Weighted cluster bounds for the Hubbard model on a chain with four-rings and four sites per cell at n = 1

Spin-½ electrons move on an infinite one-dimensional lattice with sites A, B, C and D in each cell. Each cell's bonds, with the far end's cell offset in brackets, are of four types:
  α: A–B, B–D
  β: A–C, C–D
  γ: B–B(1)
  δ: D–A(1)
Coordination numbers are 3 for A and D, 4 for B, and 2 for C.

  H = −Σ_bonds t T_ij + Σ_sites (U/2) q_i²,

with T_ij = Σ_σ (c†_iσ c_jσ + h.c.) and q_i = n_i − 1. Here t = 1 and U = 4. There is n = 1 electron per site, and e is the ground-state energy per site. How well do clusters of 2 to 8 sites, and stars, bound e from below?

Bounds are rounded outwards (lower ones down, upper ones up), and levels are rounded down unless marked “about”. Unless stated otherwise, gaps and percentages come from the printed numbers.

Single bonds. Sharing each site's terms equally among its bonds writes H as a sum of two-site operators h.
  α, 2 per cell (1 = A, 2 = B): h = −T_12 + (2/3) q_1² + 0.5 q_2². With N = 0 to 4 electrons the lowest levels are 7/6, 7/12 − (1/12)√145 ≥ −0.4202, −1.5, 7/12 − (1/12)√145 ≥ −0.4202 and 7/6.
  β, 2 per cell (1 = A, 2 = C): h = −T_12 + (2/3) q_1² + q_2². The levels are 5/3, 5/6 − (1/6)√37 ≥ −0.1805, −4/3, 5/6 − (1/6)√37 ≥ −0.1805 and 5/3.
  γ, 1 per cell (1 = B, 2 = B): h = −T_12 + 0.5(q_1² + q_2²). The levels are 1, −0.5, 0.5 − 0.5√17 ≥ −1.5616, −0.5 and 1.
  δ, 1 per cell (1 = D, 2 = A): h = −T_12 + (2/3)(q_1² + q_2²). The levels are 4/3, −1/3, 2/3 − (2/3)√10 ≥ −1.4416, −1/3 and 4/3.
The minima add, so e ≥ [2 × (−1.5) + 2 × (−1.3334) − 1.5616 − 1.4416]/4 = −2.1675.

Stars. Give each site its own terms and half of each of its bonds. Its neighbours then enter through a single orbital 2, with hopping ½√(Σt²).
  A and D: Σt² = 3 × 1², so h = −√0.75 T_12 + 2 q_1², with lowest levels 2, 1 − 0.5√7 ≥ −0.3229, −1, 1 − 0.5√7 ≥ −0.3229 and 2 for N = 0 to 4.
  B: Σt² = 4 × 1², so h = −T_12 + 2 q_1², with lowest levels 2, 1 − √2 ≥ −0.4143, 1 − √5 ≥ −1.2361, 1 − √2 ≥ −0.4143 and 2 for N = 0 to 4.
  C: Σt² = 2 × 1², so h = −√0.5 T_12 + 2 q_1², with lowest levels 2, 1 − 0.5√6 ≥ −0.2248, 1 − √3 ≥ −0.7321, 1 − 0.5√6 ≥ −0.2248 and 2 for N = 0 to 4.
So e ≥ [2 × (−1.0000) − 1.2361 − 0.7321]/4 ≥ −0.9921.

Upper bounds come from trial states. Uncorrelated sites, filled at random so as to minimize just the on-site terms, have energy 0. A Hartree–Fock state in a doubled cell (local spins up to 0.40, hardly any net spin) gives e ≤ −0.6293. Matrix-product states of bond dimension 16, 40 and 100 give e ≤ −0.6812, −0.7006 and −0.7049. A gap is the distance from a lower bound to −0.7049, relative to the energy 0.7049 gained over the uncorrelated sites.

Anderson's clusters. Averaging a ground state over the lattice's symmetries keeps its energy and gives equivalent terms equal means. The equivalent sites are A ~ D. So if a cluster operator h has the same total coefficient, for each type of term, as one cell of H, then 4e = ⟨h⟩, which is at least the lowest level λ of h over all sectors of particle number and Sᶻ. Particle–hole symmetry makes a chemical potential unnecessary. A cluster's means refer to the lowest state of h, or to a mixture if there are several. Several clusters (I, II, …) may share h, and then their λ add. In equal sharing, each of them counts once for every symmetric copy that it has per cell. The table gives the lower bound on e when each total is shared equally, and when the shares are optimized. Sites are named by position, so B1 is site B of cell 1.
row | sites | shape | bonds | largest sector | equal weights | optimized | gap | seconds
(a) | A0 B0 C0; B0 D0 A1; B0 D0 B1 | path; path; path | 1α 1β; 1α 1δ; 1α 1γ | 9 | −1.5687 | −1.4384 | 104% | 0.2
(b) | C0 D0 A1; B0 D0 B1 | path; path | 1β 1δ; 1α 1γ | 9 | −1.5770 | −1.4411 | 104% | 0.1
(c) | B0 D0 A1 B1; A0 B0 C0 D0 | 4-ring; 4-ring | 2α 1γ 1δ; 2α 2β | 36 | −1.1376 | −1.0414 | 48% | 0.1
(d) | B0 C0 D0 A1; A0 B0 D0 B1 | star; star | 1α 1β 1δ; 2α 1γ | 36 | −1.3011 | −1.0909 | 55% | 0.2
(e) | B0 C0 D0 A1 B1 | 4-ring, one dangling site | 2α 1β 1γ 1δ | 100 | −1.1449 | −1.0466 | 48% | 0.1
(f) | A0 B0 C0 D0 A1 B1 | two 4-rings | 3α 2β 1γ 1δ | 400 | −0.9874 | −0.9195 | 30% | 0.5
(g) | A0 B0 C0 D0 A1 B1 C1 | two 4-rings, one dangling site | 3α 3β 1γ 1δ | 1225 | −0.9393 | −0.8805 | 25% | 2
(h) | B0 D0 A1 B1 C1 D1 B2 | two 4-rings, one dangling site | 3α 2β 2γ 1δ | 1225 | −0.9229 | −0.8365 | 19% | 2
(i) | A0 B0 C0 D0 A1 B1 C1 D1 | three 4-rings | 4α 4β 1γ 1δ | 4900 | −0.9698 | −0.8643 | 23% | 9
(j) | B0 D0 A1 B1 C1 D1 A2 B2 | three 4-rings | 4α 2β 2γ 2δ | 4900 | −0.8825 | −0.7840 | 11% | 12
With equal weights (e) and (i) each lose to some smaller cluster. Optimized, (g) with 7 sites beats every equal-weight row.

Number the sites as listed, from 1. Row (a) has bonds α 12, β 13 in I, α 12, δ 23 in II and α 12, γ 13 in III. Its optimized weights round to
  h on I = −0.97 T_12 − 2 T_13 + 2.11 q_1² − 0.07 q_2² + 2 q_3².
  h on II = −0.51 T_12 − T_23 + 1.41 q_2² + 0.51 q_3² − 0.03 q_1².
  h on III = −0.52 T_12 − T_13 − 0.03 q_2² + 1.54 q_1² + 0.56 q_3².
With 0, 1, 2, … electrons the lowest levels are about 4.04, −0.13, −2.845, −2.849, −2.845, −0.13, 4.04 on I; 1.89, −0.25, −1.479, −1.476, −1.479, −0.25, 1.89 on II; 2.07, −0.18, −1.430, −1.429, −1.430, −0.18, 2.07 on III. The proved minima give e ≥ [−2.8487 − 1.4794 − 1.4299]/4 = −1.4395. A separate certificate, not shown, has less rounded coefficients, and its own minima over all particle numbers give −1.4384.

Row (c) has bonds α 12 34, γ 14, δ 23 in I and α 12 24, β 13 34 in II. Its optimized weights round to
  h on I = −1.6(T_12 + T_34)/2 − T_14 − T_23 + 2.52(q_2² + q_3²)/2 + 2.02(q_1² + q_4²)/2.
  h on II = −0.4(T_12 + T_24)/2 − 2(T_13 + T_34)/2 + 1.48(q_1² + q_4²)/2 − 0.02 q_2² + 2 q_3².
The levels are about 4.54, 1.60, −0.94, −1.81, −2.476, −1.81, −0.94, 1.60, 4.54 on I; 3.46, 0.53, −1.24, −1.686, −1.691, −1.686, −1.24, 0.53, 3.46 on II. The proved minima give e ≥ [−2.4758 − 1.6908]/4 ≥ −1.0417. A separate certificate with less rounded coefficients gives −1.0414.

Row (f) has bonds α 12 24 56, β 13 34, γ 26, δ 45. Its optimized weights round to
  h = −0.19 T_12 − 1.18 T_24 − 0.63 T_56 − 0.66 T_13 − 1.34 T_34 − T_26 − T_45 + 0.22 q_1² + 3.3 q_4² + 0.48 q_5² + 1.05 q_2² + 0.95 q_6² + 2 q_3².
The levels are about 8.00, 3.31, 0.13, −1.69, −2.90, −3.36, −3.678, −3.36, −2.90, −1.69, 0.13, 3.31, 8.00. The proved minimum gives e ≥ −3.6778/4 ≥ −0.9195.

Row (h) has bonds α 12 34 46, β 35 56, γ 14 47, δ 23. In its certificate, h is the sum over rows of the coefficient times the average of the operators.
operators | equal share | mean at equal shares (uncertified) | optimized coefficient, rounded
T_ij on α bonds, total −2:
  T_12 | 1/3 | 0.91 | −0.35
  T_34 | 1/3 | 0.28 | −1.2
  T_46 | 1/3 | 0.76 | −0.45
T_ij on β bonds, total −2:
  T_35 | 1/2 | 0.90 | −1.33
  T_56 | 1/2 | 1.19 | −0.67
T_ij on γ bonds, total −1:
  T_14 | 1/2 | 0.82 | −0.6
  T_47 | 1/2 | 1.27 | −0.4
q_i² on A and D, total 4:
  q_2² | 1/3 | 0.27 | 0.7
  q_3² | 1/3 | 0.28 | 2.97
  q_6² | 1/3 | 0.24 | 0.33
q_i² on B, total 2:
  q_1² | 1/3 | 0.22 | 0.28
  q_4² | 1/3 | 0.31 | 1.78
  q_7² | 1/3 | 0.19 | −0.06
The terms that leave no choice add −T_23 + 2 q_5².
The levels are about 8.00, 3.45, 0.17, −1.39, −2.27, −2.88, −3.346, −3.346, −3.346, −2.88, −2.27, −1.39, 0.17, 3.45, 8.00. The proved minimum gives e ≥ −3.3465/4 ≥ −0.8367. A separate certificate with less rounded coefficients gives −0.8365. Equal weights let ⟨T_12⟩ exceed ⟨T_34⟩ by 0.63, and the optimum brings both to about 0.58.

Reweighting (h) gains 0.0864, or 40% of its gap at equal weights. By the unrounded bounds of separate runs, reweighting only T_ij gives 35% of that gain and only q_i² gives 21%.

The gap 0.1316 of (h) splits among the terms of H by the difference of their uncertified means:
term | coefficient per site | mean in the bound | in the best trial state | part of the gap
T_ij on α bonds | −0.5 | 0.584 | 0.588 | −0.002
T_ij on β bonds | −0.5 | 1.036 | 0.892 | 0.072
T_ij on γ bonds | −0.25 | 1.062 | 0.775 | 0.072
T_ij on δ bonds | −0.25 | 1.117 | 0.837 | 0.070
q_i² on A and D | 1 | 0.261 | 0.221 | −0.040
q_i² on B | 0.5 | 0.274 | 0.246 | −0.014
q_i² on C | 0.5 | 0.240 | 0.188 | −0.026

Result: −0.7840 ≤ e ≤ −0.7049, a gap of 11%. The lower bound comes from row (j), by a separate certificate that is not shown. The best mean-field energy found, −0.6293, is too high by 0.0756 to 0.1547.